Ground-state positivity for a compass model in a field on an open chain of three sites

Each site has a spin ½ with Pauli matrices X, Y, Z, and a string is a product of these. Without a trial state, bound ⟨O⟩ from below in every ground state, for
  (a) H = −3Z₁Z₂ − 3X₂X₃ − X₁ − X₂ − X₃ − Z₁ − Z₂ − Z₃
    O = X₂X₃
  (b) H = X₁X₂ + Z₂Z₃ − Y₁ − Y₂ − Y₃
    O = −Z₂Z₃
  (c) H = 2Z₁Z₂ + 2X₂X₃ − Y₁ − Y₂ − Y₃
    O = Y₃

Lower bounds are rounded down. Percentages come from the rounded numbers as printed.

(a) No operator A can lower a ground state's energy E₀, so ⟨A†[H, A]⟩ = ⟨A†(H − E₀)A⟩ ≥ 0. Write Re for the Hermitian part. A commutator with H has mean 0 in any eigenstate. Take
  A₁ = Y₂X₃ + 4Y₂ + 8iZ₂X₃ + 4iZ₂Z₃
    [H, A₁] = 6iZ₁X₂X₃ + 24iZ₁X₂ − 14iZ₂ − 26iZ₂X₃ − 48Y₂ − 2iY₂Y₃ − 16Y₂X₃ − 8Y₂Z₃ + 8Z₂Y₃ + 2iX₂X₃ + 8iX₂
    Re(A₁†[H, A₁]) = −416 + 102Z₁Z₂ + 48Z₁Z₂X₃ − 24Z₁Y₂Y₃ + 510X₂X₃ + 242X₂ − 256X₃ − 22Z₃ + 168X₂Z₃ + 34Z₂ + 16Z₂X₃ − 8Y₂Y₃
  A₂ = 2Y₃ + iX₂Z₃ + 4X₂Y₃ + 7iZ₃ + 5iX₃
    [H, A₂] = 6Z₁Y₂Z₃ − 24iZ₁Y₂Y₃ − 20iX₂Z₃ − 10Y₃ − 28iZ₃ − 44X₂Y₃ + 8iX₂X₃ + 2Y₂Z₃ − 8iY₂Y₃ + 4iX₃
    Re(A₂†[H, A₂]) = −392 + 102Z₁Z₂ − 48Z₁Z₂X₃ + 470X₂X₃ + 250X₃ − 256X₂ − 188X₂Z₃ + 34Z₂ − 16Z₂X₃ − 10Z₃ − 30Z₁Y₂Y₃ − 10Y₂Y₃
  i[H, X₂Y₃]/2 = 3Z₁Y₂Y₃ + 3Z₃ + X₂Z₃ + Y₂Y₃ − X₂X₃, whose mean is 0
Let W = Re(A₁†[H, A₁]) + Re(A₂†[H, A₂]) + 18(i[H, X₂Y₃]/2), and compare it with O term by term:
operator | coefficient in W | in 962·O
X₂X₃ | 510 + 470 + 18·(−1) = 962 | 962
Z₁Z₂ | 102 + 102 = 204 | 0
Z₁Z₂X₃ | 48 − 48 = 0 | 0
Z₁Y₂Y₃ | −24 − 30 + 18·3 = 0 | 0
X₂ | 242 − 256 = −14 | 0
X₃ | −256 + 250 = −6 | 0
Z₃ | −22 − 10 + 18·3 = 22 | 0
X₂Z₃ | 168 − 188 + 18 = −2 | 0
Z₂ | 34 + 34 = 68 | 0
Z₂X₃ | 16 − 16 = 0 | 0
Y₂Y₃ | −8 − 10 + 18 = 0 | 0
1 | −416 − 392 = −808 | 0
So 962·O = W + 808 − 204Z₁Z₂ + 14X₂ + 6X₃ − 22Z₃ + 2X₂Z₃ − 68Z₂. As ⟨W⟩ ≥ 0 and no string's mean exceeds 1 in size, ⟨O⟩ ≥ (808 − 204 − 14 − 6 − 22 − 2 − 68)/962 = 246/481 ≥ 0.5114.

Numerically (uncertified) the mean is 0.687, of which the bound proves 74%.

(b) Squares have nonnegative means in any state. Take
  A₁ = 8Y₃ + 3iZ₂X₃
    [H, A₁] = 6X₁Y₂X₃ − 16iZ₂X₃ − 6Y₃ + 6X₂X₃ − 6Z₂Z₃
    Re(A₁†[H, A₁]) = −96 − 18X₁X₂ − 146Z₂Z₃ + 18Y₂ + 18Y₃
  A₂ = 9 + 6X₁X₂ − 6Y₂ − 2Y₃ + 2iX₁Y₂Z₃ + 2iX₂Z₃ − 6iZ₂X₃
    A₂†A₂ = 201 + 108X₁X₂ − 108Y₂ − 36Y₃ − 24Z₂Z₃ − 64X₁Y₂X₃ − 64X₂X₃
  i[H, Z₂X₃]/2 = X₁Y₂X₃ − Y₃ + X₂X₃ − Z₂Z₃, whose mean is 0
Let W = 6Re(A₁†[H, A₁]) + A₂†A₂ + 64(i[H, Z₂X₃]/2):
operator | in W | in 964·O
Z₂Z₃ | 6·(−146) − 24 + 64·(−1) = −964 | −964
X₁X₂ | 6·(−18) + 108 = 0 | 0
Y₂ | 6·18 − 108 = 0 | 0
Y₃ | 6·18 − 36 + 64·(−1) = 8 | 0
X₁Y₂X₃ | −64 + 64 = 0 | 0
X₂X₃ | −64 + 64 = 0 | 0
1 | 6·(−96) + 201 = −375 | 0
So 964·O = W + 375 − 8Y₃. Thus ⟨O⟩ ≥ (375 − 8)/964 = 367/964 ≥ 0.3807.

Numerically the mean is 0.408, of which the bound proves 93%.

(c) Take
  A₁ = 3Z₃ + 7iX₃
    [H, A₁] = −12iX₂Y₃ − 6iX₃ − 14Z₃
    Re(A₁†[H, A₁]) = −84 − 36X₂X₃ + 116Y₃
  A₂ = 9 + 10X₂X₃ − 5iX₂Z₃
    A₂†A₂ = 206 + 180X₂X₃ − 100Y₃
Let W = 5Re(A₁†[H, A₁]) + A₂†A₂:
operator | in W | in 480·O
Y₃ | 5·116 − 100 = 480 | 480
X₂X₃ | 5·(−36) + 180 = 0 | 0
1 | 5·(−84) + 206 = −214 | 0
So 480·O = W + 214. As ⟨W⟩ ≥ 0, ⟨O⟩ ≥ 107/240 ≥ 0.4458.

Numerically the mean is 0.789, of which the bound proves 57%.